Using the spin of an open shell in a 2-RDM bound: 5 electrons in 6 orbitals of the radical cation of thiazole

C₃H₃NS⁺, the radical cation of thiazole (SMILES c1cscn1, with its heavy atoms numbered from the left). Bond lengths in Å: C1–C2 1.39; C1–H6, C2–H7 1.08. We keep 5 electrons in 6 localized ROHF/6-31G orbitals of the doublet, and freeze the other 38. Filled in the mean field: 1 = σ(C2–H7), 2 = σ(C1–H6). Half filled: 3 = p(C1) + p(C2) − p(C4). Empty: 4 = π*(C1–C2), 5 = σ*(C2–H7), 6 = σ*(C1–H6).

H = Σ h_pq E_pq + ½ Σ (pq|rs)(E_pq E_rs − δ_qr E_ps), where E_pq = a_p†a_q + b_p†b_q, and a and b annihilate up and down electrons. Our bounds are for this finite model, defined by these rounded integrals, with h_pq = h_qp, (pq|rs) = (qp|rs) = (rs|pq) and all others zero. Repulsion integrals under 4 were replaced by their mean field. All energies are in millihartree.
h11 = −2498, h22 = −2486, h33 = −1926, h44 = −1827, h55 = −1538, h66 = −1516, h12 = −11, h15 = −129, h16 = 2, h23 = 5, h24 = −5, h25 = −1, h26 = −134, h34 = −11, h35 = 1, h45 = −4, h46 = 10, h56 = −34
(11|11) = 705, (11|22) = 240, (11|33) = 331, (11|44) = 375, (11|55) = 650, (11|66) = 230, (22|22) = 711, (22|33) = 328, (22|44) = 390, (22|55) = 231, (22|66) = 653, (33|33) = 362, (33|44) = 386, (33|55) = 314, (33|66) = 311, (44|44) = 448, (44|55) = 355, (44|66) = 368, (55|55) = 661, (55|66) = 222, (66|66) = 662
(13|13) = 17, (14|14) = 25, (15|15) = 157, (23|23) = 16, (24|24) = 27, (26|26) = 159, (34|34) = 107, (35|35) = 9, (36|36) = 9, (45|45) = 15, (46|46) = 16
(11|15) = 17, (11|16) = −14, (11|25) = 8, (11|26) = 28, (11|34) = −102, (11|56) = −7, (22|12) = −5, (22|15) = 27, (22|16) = 6, (22|23) = −5, (22|24) = 5, (22|25) = −14, (22|26) = 20, (22|34) = 109, (22|56) = −7, (33|15) = 62, (33|26) = 62, (33|56) = −4, (44|15) = 78, (44|26) = 83, (44|34) = 11, (44|56) = −6, (55|15) = −29, (55|16) = −12, (55|25) = 9, (55|26) = 27, (55|34) = −93, (55|56) = −6, (66|12) = −4, (66|15) = 26, (66|16) = 8, (66|23) = −5, (66|25) = −11, (66|26) = −25, (66|34) = 100, (66|56) = −6
(13|14) = −20, (13|35) = 11, (13|45) = −13, (14|24) = −5, (14|35) = −13, (14|45) = 17, (15|26) = 11, (15|34) = −32, (15|56) = −4, (16|34) = 5, (23|24) = 20, (23|36) = 11, (23|46) = 14, (24|36) = 14, (24|46) = 19, (25|34) = −6, (26|34) = 34, (26|56) = −4, (35|45) = −11, (36|46) = 12

How cheaply can we narrow the window on the energy E of the lowest doublet, and how much comes from its spin alone? The variational 2-RDM (two-electron reduced density matrix) lower bound, or bootstrap, is a semidefinite program. Its unknowns are the one- and two-body moments (expectation values), and it minimizes ⟨H⟩ under conditions that the true state meets. The moments that it finds, the minimizer, need not be those of any state. They can be taken real, and averaged over spin rotations. For an open shell, averaging over rotations makes the program smaller but the bound weaker. We start with the sum rules ⟨N⟩ = 5, ⟨E_pq N⟩ = 5⟨E_pq⟩ and ⟨S²⟩ = ¾, and with ⟨O†O⟩ ≥ 0 for every O that removes two electrons (the P condition), adds two (Q) or moves one (G). Our plan from the start is to take the state with Sz = S in place of the average over rotations. In the first step we compare that with some cheap conditions, and then we set a target for the gap. At each later step we try further conditions, going on to larger ones, up to a limit, if none gains much. We shortlist them by their results, and from that list keep the cheapest that meets the target, or else the cheapest that gains at least three quarters as much as the best.

For orbital 1, say, α1 = a1†a1, β1 = b1†b1, α1′ = 1 − α1, n1 = E11, m1 = 2 − n1, S1 is its spin, and s1 and d1 project on single and double occupation. A configuration lists the number of electrons in each orbital. The upper bound comes from a truncated configuration-interaction (CI) trial state, here CISD (up to two electrons moved from 221000), at −8264.764. Its main configurations, with their weights rounded down, are 221000 98.1%, 201002 0.71%, 021020 0.70%, 210101 0.09%, 120110 0.09%, 121010 0.03%. We build several such states with the help of full CI, which is affordable here, and pick one with a small error. Full CI also guides the search, by showing how much is left to gain. Numbers are computed in floating point unless they are called proved. Proved bounds are rounded outwards. Unproved energies and gains can be off by 1 in their last digit, as we round them so that they add up. Working uses the printed numbers, an expectation value given without working uses the unrounded moments, and a 0 may be a small number rounded.

Step 1. P, Q and G give −8269.659, which leaves a gap of 4.895. We show a few of the moments, rounded, in units of 10⁻⁴. We mostly pick ones that differ a lot from the trial state's, or that a test below depends on.
moment | meaning | trial state | minimizer
d4 | π*(C1–C2) doubly occupied | 6 | 34
d6 | σ*(C1–H6) doubly occupied | 71 | 79
n4 | electrons in π*(C1–C2) | 38 | 84
m1m2 | holes in σ(C2–H7) times holes in σ(C1–H6) | 1 | 96
S3·S4 | spin correlation of orbital 3 and π*(C1–C2) | 0 | −8
S5·S6 | spin correlation of σ*(C2–H7) and σ*(C1–H6) | 0 | 13
E41E53 | electrons from σ(C2–H7) to π*(C1–C2) and from orbital 3 to σ*(C2–H7) | 15 | 199
Against the trial state, the minimizer changes the terms of H that move no electrons by +6.22. Among the others, it saves most on moving two electrons from σ(C2–H7) and orbital 3 to π*(C1–C2) and σ*(C2–H7) (−1.23), then two electrons from σ(C1–H6) and orbital 3 to π*(C1–C2) and σ*(C1–H6) (−1.20), then a pair from σ(C2–H7) to σ*(C2–H7) (−1.19).

In this step we search separately for inequalities that involve the total spin, and reserve up to two numbered tests for them, even if other kinds of test promise more. To find the other numbered tests, we scan thousands of simple inequalities and equations at the minimizer, and pick a few that it breaks, favouring short ones with a large estimated gain.

(1) While π*(C1–C2) holds one electron, the other orbitals have spin 0 or 1, to make ½ in all. Then S4·S = ½(S² + S4² − (S − S4)²) is ¾ or −¼. So S4·S ≥ −¼ s4.
⟨S4·S⟩ = ⟨¾ s4 + S1·S4 + S2·S4 + S3·S4 + S4·S5 + S4·S6⟩ = ¾(17) + 1 + 1 + (−8) + (−12) + (−12) = −17.25
⟨¼ s4 + S4·S⟩ = ¼(17) + (−17.25) = −13, which is impossible. The trial state gives 20.

(2) The spin of σ*(C2–H7) can couple to σ*(C1–H6) only while that holds one electron, and S5·S6 is −¾ in a singlet and ¼ in a triplet. So S5·S6 ≤ ¼ s6.
⟨¼ s6 − S5·S6⟩ = ¼(22) − 13 = −7.5, which is impossible. The trial state gives 3.8.

Erdahl's T2 condition is ⟨O†O + OO†⟩ ≥ 0 for any sum O of products of a creator followed by two annihilators. The three-body terms cancel.
(3) This tests the amplitude for moving an electron from orbital 3 to π*(C1–C2) with the T2 operators u = b4†a3a4, v = b5†a4a5 and w = b6†a4a6, writing (u,v) for ⟨u†v + vu†⟩.
(u,u) = ⟨α3α4β4′ + α3′α4′β4⟩ = ⟨½ n4 − d4 + ⅔ S3·S4⟩ = ½(84) − 34 + ⅔(−8) ≈ 2.7
(v,v) = ⟨α4α5β5′ + α4′α5′β5⟩ = ⟨½ n5 − d5 + ⅔ S4·S5⟩ = ½(179) − 79 + ⅔(−12) = 2.5
(w,w) = ⟨α4α6β6′ + α4′α6′β6⟩ = ⟨½ n6 − d6 + ⅔ S4·S6⟩ = ½(180) − 79 + ⅔(−12) = 3
(u,v) = ⟨a5†b4†b5a3⟩ = ⟨⅙ E43n5 + ⅓ E53E45⟩ = ⅙(−27) + ⅓(−5) ≈ −6.2
(u,w) = ⟨a6†b4†b6a3⟩ = ⟨⅙ E43n6 + ⅓ E63E46⟩ = ⅙(24) + ⅓(7) ≈ 6.3
(v,w) = ⟨−a5†b6†b5a6⟩ = ⟨⅔ S5·S6⟩ = ⅔(13) ≈ 8.7
For O = u + v − w, (O,O) = 2.7 + 2.5 + 3 + 2(−6.2) − 2(6.3) − 2(8.7) ≈ −34, which is impossible. The trial state gives 10.4. Mixing in 34/44.4 ≈ 77% of the trial state would repair it, so alone it can close at most that much of the gap.

T2′ extends T2 by letting each of its two squares add its own single annihilators, on any of the same orbitals, to O. Braces limit O to some orbitals. Three sets in braces give the orbitals for each of O's three factors. We can ask that a few orbitals have a positive reduced density matrix, with only the electron numbers and spins that the other orbitals can complete. Its higher moments are new unknowns, shared with any other condition on those orbitals.
A condition's cost is its number of Lagrange multipliers: one for an equation or inequality, and r(r + 1)/2 for each spin block with r rows, which makes 2034 for P, Q and G. Its least eigenvalue is that of its matrix at the current minimizer, in the moments' units, with a row for each distinct product of operators. Its gain is the rise in the bound when we add it and solve again. A density matrix has a row for each allowed state. Higher moments are chosen to make the least eigenvalue as large as possible, even where kept conditions share them.
Instead of averaging over rotations, we can take the member |ψ⟩ of the multiplet with Sz = S. Its up and down moments are then separate unknowns, the sum rules say that N↑ − 3, N↓ − 2 and S₊ = Σ a_p†b_p annihilate it, and each block has one change in Sz instead of one spin.
To search for good orbitals for a type of condition, we estimate the gains of many choices, solve with up to three of the most promising, and list the best. Other candidates may just take the orbitals of a numbered test. In all we solve with 15 conditions, and list 10.
condition | cost | least eigenvalue | gain
(3) alone | 1 | – | 0.067
(1) for every choice of orbitals | 6 | – | 0.017
density matrix of {5,6} | 15 | −4.0 | 0.018
(2) for every choice of orbitals | 30 | – | 0.038
density matrices of {1,3,5} and {3,4,6} | 208 | −2.0 | 0.744
T2 on {1,3,4}†{1,5}{3,5} | 276 | −15 | 0.456
T2 on {1,3,5} | 423 | −24 | 0.246
density matrix of {3,4,5,6} | 846 | −0.70 | 0.829
T2′ on {2,4,6}†{3,6}{2,3,4} | 981 | −37 | 1.118
P, Q and G for Sz = S | 5772 | – | 3.307
Taking Sz = S gains most in this table, but we put a low cap on the others' cost. Adding all of T1 instead, as defined below, would gain 3.404 at a cost of 2695. As planned, we take Sz = S from now on, and the gap falls to 1.588. We set a target of 0.4.

Step 2. The unit is now 10⁻⁵.
moment | meaning | trial state | minimizer
d4 | π*(C1–C2) doubly occupied | 63 | 134
m1m2 | holes in σ(C2–H7) times holes in σ(C1–H6) | 13 | 1106
α2 − β2 | spin density of σ(C1–H6) | 97 | 172
α3 − β3 | spin density of orbital 3 | 99656 | 99452
E51² | a pair from σ(C2–H7) to σ*(C2–H7) | −16647 | −17054

T1 is like T2, but for products of three annihilators. The negative eigenvalues of the whole T1 matrix, over spin orbitals, add up to −3441 in those units, with most weight on products of the orbitals 125 (7%), 145 (6%), 126 (6%) and 246 (6%). Those of T2 add up to −21076, led by 5†15 (3%), 6†26 (3%), 6†24 (3%) and 5†14 (3%).

(4) This tests the amplitude for moving two electrons from σ(C2–H7) to orbital 3 and π*(C1–C2) with the T2 operators u = b3†a1a5, v = b4†a3a4 and w = b1†a4a5.
(u,u) = ⟨α1β3′α5 + α1′β3α5′⟩ = ⟨α5 + α1′β3 − α1′α5 − β3α5⟩ = 831 + 80 − 825 − 97 = −11, which is already impossible
(v,v) = ⟨α3α4β4′ + α3′α4′β4⟩ = ⟨β4 + α3α4 − α3β4 − α4β4⟩ = 169 + 22 − 51 − 134 = 6
(w,w) = ⟨β1′α4α5 + β1α4′α5′⟩ = ⟨1 − β1′ − α4 − α5 + β1′α4 + β1′α5 + α4α5⟩ = 100000 − 998 − 373 − 831 + 250 + 808 + 189 = 99045
(u,v) = 0
(u,w) = ⟨−a4†b3†b1a1⟩ = −1882
(v,w) = ⟨a5†b4†b1a3⟩ = 1953
For O = 20u − 19v + w, (O,O) = 400(−11) + 361(6) + 99045 − 760(0) + 40(−1882) − 38(1953) = −52683, which is impossible. The trial state gives 36786. So alone it can close at most 52683/89469 ≈ 59% of the gap.

(5) In a doublet, the spins of σ(C2–H7) and σ*(C2–H7) are correlated equally along every axis, since 3 S1z S5z − S1·S5 has spin 2, which can't couple ½ to ½.
⟨3 S1z S5z − S1·S5⟩ = ⟨−½ α1′α5 + ½ β1′α5 + ½ α1′β5 + a1†b5†b1a5 − ½ β1′β5⟩ = −½(825) + ½(808) + ½(756) + 20 − ½(825) = −23, which is impossible.

Spin-resolved P, Q and G count only the part of O|ψ⟩ whose spin equals its Sz = M ≥ 0. With O′ = [S₊, O] and O″ = [S₊, O′], its squared norm is ⟨O†O⟩ − ⟨O′†O′⟩/(2M + 2) + ⟨O″†O″⟩/(2(2M + 2)(2M + 3)). The quadrupole sum rules say that all two-body operators of spin 2 have zero expectation in a doublet.
We solve with 13 conditions, and list 9.
condition | cost | least eigenvalue | gain
(4) alone | 1 | – | 0.045
T2 on {5,6} | 116 | −68 | 0.002
quadrupole sum rules | 120 | – | 0.349
T1 on {5}{1,4}{1,3,4} | 144 | −67 | 0.299
density matrix of {2,3,4} | 218 | – | 0.118
T1 on {1,3,4,5} | 620 | −161 | 0.467
spin-resolved Q | 786 | −44 | 0.006
spin-resolved P | 786 | −52 | 0.015
spin-resolved G | 3294 | −161 | 0.343
We keep T1 on {1,3,4,5}, and the gap falls to 1.121.

Step 3. The unit is now 10⁻⁴.
moment | meaning | trial state | minimizer
m1m2 | holes in σ(C2–H7) times holes in σ(C1–H6) | 1 | 130
m2n6 | holes in σ(C1–H6) times electrons in σ*(C1–H6) | 300 | 323
α2 − β2 | spin density of σ(C1–H6) | 10 | 16
α3 − β3 | spin density of orbital 3 | 9966 | 9953
E62² | a pair from σ(C1–H6) to σ*(C1–H6) | −1675 | −1714

The negative eigenvalues of T1 add up to −203, led by 246 (9%), 156 (8%), 236 (7%) and 135 (7%). Those of T2 add up to −1296, led by 6†26 (5%), 6†24 (4%), 2†26 (4%) and 5†15 (3%).

(6) This tests the amplitude for moving a pair from σ(C1–H6) to π*(C1–C2) with the T2 operators u = b3†a2a6, v = b4†a2a6, w = b4†a3a4 and x = b2†a4a6.
(u,u) = ⟨α2β3′α6 + α2′β3α6′⟩ = ⟨α6 + α2′β3 − α2′α6 − β3α6⟩ = 1
(v,v) = ⟨α2β4′α6 + α2′β4α6′⟩ = ⟨α6 + α2′β4 − α2′α6 − β4α6⟩ = 2
(w,w) = ⟨α3α4β4′ + α3′α4′β4⟩ = ⟨β4 + α3α4 − α3β4 − α4β4⟩ = 5
(x,x) = ⟨β2′α4α6 + β2α4′α6′⟩ = ⟨1 − β2′ − α4 − α6 + β2′α4 + β2′α6 + α4α6⟩ = 9907
(u,v) = ⟨b4†b3α2′ − b4†b3α6⟩ = 1
(u,w) = 0
(u,x) = ⟨−a4†b3†b2a2⟩ = 182
(v,w) = ⟨a3†a4†a6a2⟩ = −3
(v,x) = ⟨−a4†b4†b2a2⟩ = 212
(w,x) = ⟨a6†b4†b2a3⟩ = −196
For O = 20u + 18v − 13w − x, (O,O) = 400(1) + 324(2) + 169(5) + 9907 + 720(1) − 520(0) − 40(182) − 468(−3) − 36(212) + 26(−196) = −6084, which is impossible. The trial state gives 1667. So alone it can close at most 6084/7751 ≈ 78% of the gap.

We solve with 14 conditions, and list 10.
condition | cost | least eigenvalue | gain
(6) alone | 1 | – | 0.085
(6) with any coefficients | 10 | −7.3 | 0.089
T2 on {5,6} | 116 | −7.6 | 0.001
quadrupole sum rules | 120 | – | 0.161
density matrix of {2,4,6} | 218 | – | 0.170
T1 on {2,4}{2,3,6}{3,4,6} | 526 | −11 | 0.260
T1 on {2,3,4,6} | 620 | −11 | 0.271
spin-resolved P | 786 | −2.6 | 0.011
spin-resolved Q | 786 | −2.1 | 0.002
spin-resolved G | 3294 | −6.6 | 0.160
We keep T1 on {2,4}{2,3,6}{3,4,6}, and the gap falls to 0.861.

Step 4. The unit is now 10⁻⁵.
moment | meaning | trial state | minimizer
m1m2 | holes in σ(C2–H7) times holes in σ(C1–H6) | 13 | 1425
n5n6 | electrons in σ*(C2–H7) times electrons in σ*(C1–H6) | 11 | 1220
α2 − β2 | spin density of σ(C1–H6) | 97 | 124
α3 − β3 | spin density of orbital 3 | 99656 | 99552
E51² | a pair from σ(C2–H7) to σ*(C2–H7) | −16647 | −17024
Against the trial state, the minimizer changes the terms of H that move no electrons by +1.71. Among the others, it saves most on moving a pair from σ(C2–H7) to σ*(C2–H7) (−0.59), then a pair from σ(C1–H6) to σ*(C1–H6) (−0.59), then two electrons from σ(C1–H6) and orbital 3 to π*(C1–C2) and σ*(C2–H7) (−0.28).

The negative eigenvalues of T1 add up to −1812, led by 125 (9%), 126 (8%), 135 (8%) and 246 (7%). Those of T2 add up to −11966, led by 5†15 (5%), 6†26 (5%), 2†26 (3%) and 1†15 (3%).

(7) This tests the amplitude for moving two electrons from σ(C2–H7) and σ*(C2–H7) to orbital 3 and π*(C1–C2) with the T2 operators u = b6†a1a5, v = b6†a3a4 and w = b4†a3a6.
(u,u) = ⟨α1α5β6′ + α1′α5′β6⟩ = ⟨α5 − α1′α5 + α1′β6 − α5β6⟩ = 814 − 758 + 291 − 294 = 53
(v,v) = ⟨α3α4β6′ + α3′α4′β6⟩ = ⟨β6 + α3α4 − α3β6 − α4β6⟩ = 823 + 72 − 711 − 109 = 75
(w,w) = ⟨α3β4′α6 + α3′β4α6′⟩ = ⟨β4 − α3β4 + α3α6 − β4α6⟩ = 123 − 42 + 705 − 60 = 726
(u,v) = ⟨a3†a4†a5a1⟩ = 56
(u,w) = 0
(v,w) = ⟨−a6†b6†b4a4⟩ = −167
For O = 4u − 4v − w, (O,O) = 16(53) + 16(75) + 726 − 32(56) − 8(0) + 8(−167) = −354, which is impossible. The trial state gives 587. So alone it can close at most 354/941 ≈ 38% of the gap.

(8) In a doublet, the spins of orbital 3 and π*(C1–C2) are correlated equally along every axis, since 3 S3z S4z − S3·S4 has spin 2, which can't couple ½ to ½.
⟨3 S3z S4z − S3·S4⟩ = ⟨½ α3α4 − ½ β3α4 − ½ α3β4 + a3†b4†b3a4 + ½ β3β4⟩ = ½(72) − ½(61) − ½(42) + (−2) + ½(0) = −17.5, which is impossible.

We solve with 23 conditions, and list 12. From a long list like this one we also drop some at random, but never the best of all.
condition | cost | least eigenvalue | gain
(7) alone | 1 | – | 0.015
(7) with any coefficients | 6 | −13 | 0.016
quadrupole sum rules | 120 | – | 0.073
T1 on {1}{2,4}{3,6} | 176 | −29 | 0.065
T1 on {2,3,4,6} | 620 | −8.8 | 0.011
spin-resolved P | 786 | −16 | 0.007
spin-resolved Q | 786 | −30 | 0.001
T2′ on {5,6}†{1,2}{5,6} | 1128 | −70 | 0.042
T1 on {2,3}{4,6}{1,2,5} | 1166 | −53 | 0.078
T1 on {1,2,3,4,5} | 2660 | −64 | 0.180
spin-resolved G | 3294 | −30 | 0.043
T2 on {1,4,5,6}†{1,4}{1,3,5} | 4580 | −73 | 0.041
The last addition has cut the gain of T1 on {2,3,4,6} from 0.271 to 0.011. We keep T1 on {1,2,3,4,5}, and the gap falls to 0.681.

Step 5.
moment | meaning | trial state | minimizer
d4 | π*(C1–C2) doubly occupied | 63 | 79
m1m2 | holes in σ(C2–H7) times holes in σ(C1–H6) | 13 | 1065
α3 − β3 | spin density of orbital 3 | 99656 | 99574
α4 − β4 | spin density of π*(C1–C2) | 182 | 211
E62² | a pair from σ(C1–H6) to σ*(C1–H6) | −16750 | −17118

The negative eigenvalues of T1 add up to −862, led by 126 (15%), 246 (10%), 135 (8%) and 134 (7%). Those of T2 add up to −5902, led by 6†26 (7%), 5†15 (6%), 2†26 (4%) and 1†15 (4%).

(9) This tests the amplitude for moving an electron from σ*(C2–H7) to σ*(C1–H6) with the T2 operators u = b4†a4a5, v = b4†a4a6 and w = b5†a5a6.
(u,u) = ⟨α4β4′α5 + α4′β4α5′⟩ = ⟨β4 − α4β4 + α4α5 − β4α5⟩ = 109 − 79 + 48 − 41 = 37
(v,v) = ⟨α4β4′α6 + α4′β4α6′⟩ = ⟨β4 − α4β4 + α4α6 − β4α6⟩ = 109 − 79 + 54 − 45 = 39
(w,w) = ⟨α5β5′α6 + α5′β5α6′⟩ = ⟨β5 − α5β5 + α5α6 − β5α6⟩ = 810 − 731 + 220 − 178 = 121
(u,v) = ⟨a6†a5α4 − a6†a5β4⟩ = −50 − 8 = −58
(u,w) = ⟨a6†b4†b5a4⟩ = −13
(v,w) = ⟨−a4†b5†b4a5⟩ = −34
For O = 3u + 3v + w, (O,O) = 9(37) + 9(39) + 121 + 18(−58) + 6(−13) + 6(−34) = −521, which is impossible. The trial state gives 292.

(10) In a doublet, the spins of σ(C2–H7) and σ*(C2–H7) are correlated equally along every axis, since S1·S5 − 3 S1z S5z has spin 2, which can't couple ½ to ½.
⟨S1·S5 − 3 S1z S5z⟩ = ⟨½ α1′α5 − ½ β1′α5 − ½ α1′β5 − a1†b5†b1a5 + ½ β1′β5⟩ = ½(755) − ½(781) − ½(732) − 28 + ½(809) = −2.5, which is impossible.

We solve with 16 conditions, and list 12.
condition | cost | least eigenvalue | gain
(9) for every choice of orbitals | 120 | – | 0.006
quadrupole sum rules | 120 | – | 0.024
density matrix of {2,5,6} | 218 | – | 0.027
T2 on {4,5}†{4,5}{5,6} | 462 | −26 | 0.006
spin-resolved Q | 786 | −5.3 | 0.001
spin-resolved P | 786 | −7.4 | 0.008
T1 on {2,3}{4,6}{1,2,5} | 1166 | −27 | 0.012
T1 on {2,3,4,5,6} | 2660 | −38 | 0.071
spin-resolved G | 3294 | −22 | 0.024
T1 on {1,2,4}{1,3,6}{1,2,3,5} | 4632 | −53 | 0.100
all of T1 | 8610 | −84 | 0.239
T2 on {1,2,3,4}†{2,4,6}{3,5,6} | 11156 | −33 | 0.089
We keep all of T1, and the gap falls to 0.442.

Step 6. The unit is now 10⁻⁶.
moment | meaning | trial state | minimizer
m1m2 | holes in σ(C2–H7) times holes in σ(C1–H6) | 131 | 5594
m2n5 | holes in σ(C1–H6) times electrons in σ*(C2–H7) | 136 | 5400
α1 − β1 | spin density of σ(C2–H7) | 948 | 1042
α3 − β3 | spin density of orbital 3 | 996556 | 996242
E51² | a pair from σ(C2–H7) to σ*(C2–H7) | −166469 | −169798

The whole T1 matrix has hardly any negative part. The negative eigenvalues of T2 add up to −9857, led by 6†26 (10%), 5†15 (10%), 2†26 (5%) and 1†15 (5%).

(11) In a doublet, the spins of σ(C1–H6) and orbital 3 are correlated equally along every axis, since S2·S3 − 3 S2z S3z has spin 2, which can't couple ½ to ½.
⟨S2·S3 − 3 S2z S3z⟩ = ⟨½ α2′α3 − ½ β2′α3 − ½ α2′β3 − a2†b3†b2a3 + ½ β2′β3⟩ = ½(7916) − ½(8018) − ½(409) − 95 + ½(620) = −40.5, which is impossible.

condition | cost | least eigenvalue | gain
quadrupole sum rules | 120 | – | 0.014
spin-resolved P | 786 | −7.1 | 0.002
spin-resolved Q | 786 | 26 | 0.000
density matrices of {1,2,5}, {1,2,6}, {1,5,6} and {2,5,6} | 872 | – | 0.040
spin-resolved G | 3294 | −30 | 0.009
T1 on {1,2,4}{1,3,6}{1,2,3,5} | 4632 | 0 | 0.000
T2 on {1,3,4,5} | 8432 | −53 | 0.009
T2′ on {1,2,3,4,6}†{2,4,6}{2,3,4,5,6} | 28476 | −190 | 0.067
We keep T2′ on {1,2,3,4,6}†{2,4,6}{2,3,4,5,6}, and the gap falls to 0.375.

That meets the target. All three spin-resolved conditions and the quadrupole sum rules, in place of our additions, would leave 0.936. Leaving out each addition in turn would lose 0.000, 0.000, 0.000, 0.083 and 0.067. So T1 on {1,2,3,4,5}, the costliest that the target can spare, could now be dropped, which would save 2660 and leave a gap of 0.375. For comparison, P, Q and G for Sz = S would leave 0.442 with all of T1 at a cost of 8610, or 0.297 with all of T2′ at a cost of 109632.

For the conditions that we kept, the Lagrange multipliers write H as a constant plus terms with nonnegative expectation values (a sum-of-squares certificate, too long to print). Rounding them and the trial state, checking in exact arithmetic and rounding the result outwards proves −8265.140 ≤ E ≤ −8264.764.
Evaluating the certificate in the trial state shows where the remaining gap is, rounded so as to add up: 0.080 in P, 0.127 in G, 0.053 in all of T1 and 0.115 in T2′ on {1,2,3,4,6}†{2,4,6}{2,3,4,5,6}. The other conditions have under 0.001 each. Full CI gives −8265.059, so 0.295 of the gap is the trial state's own error.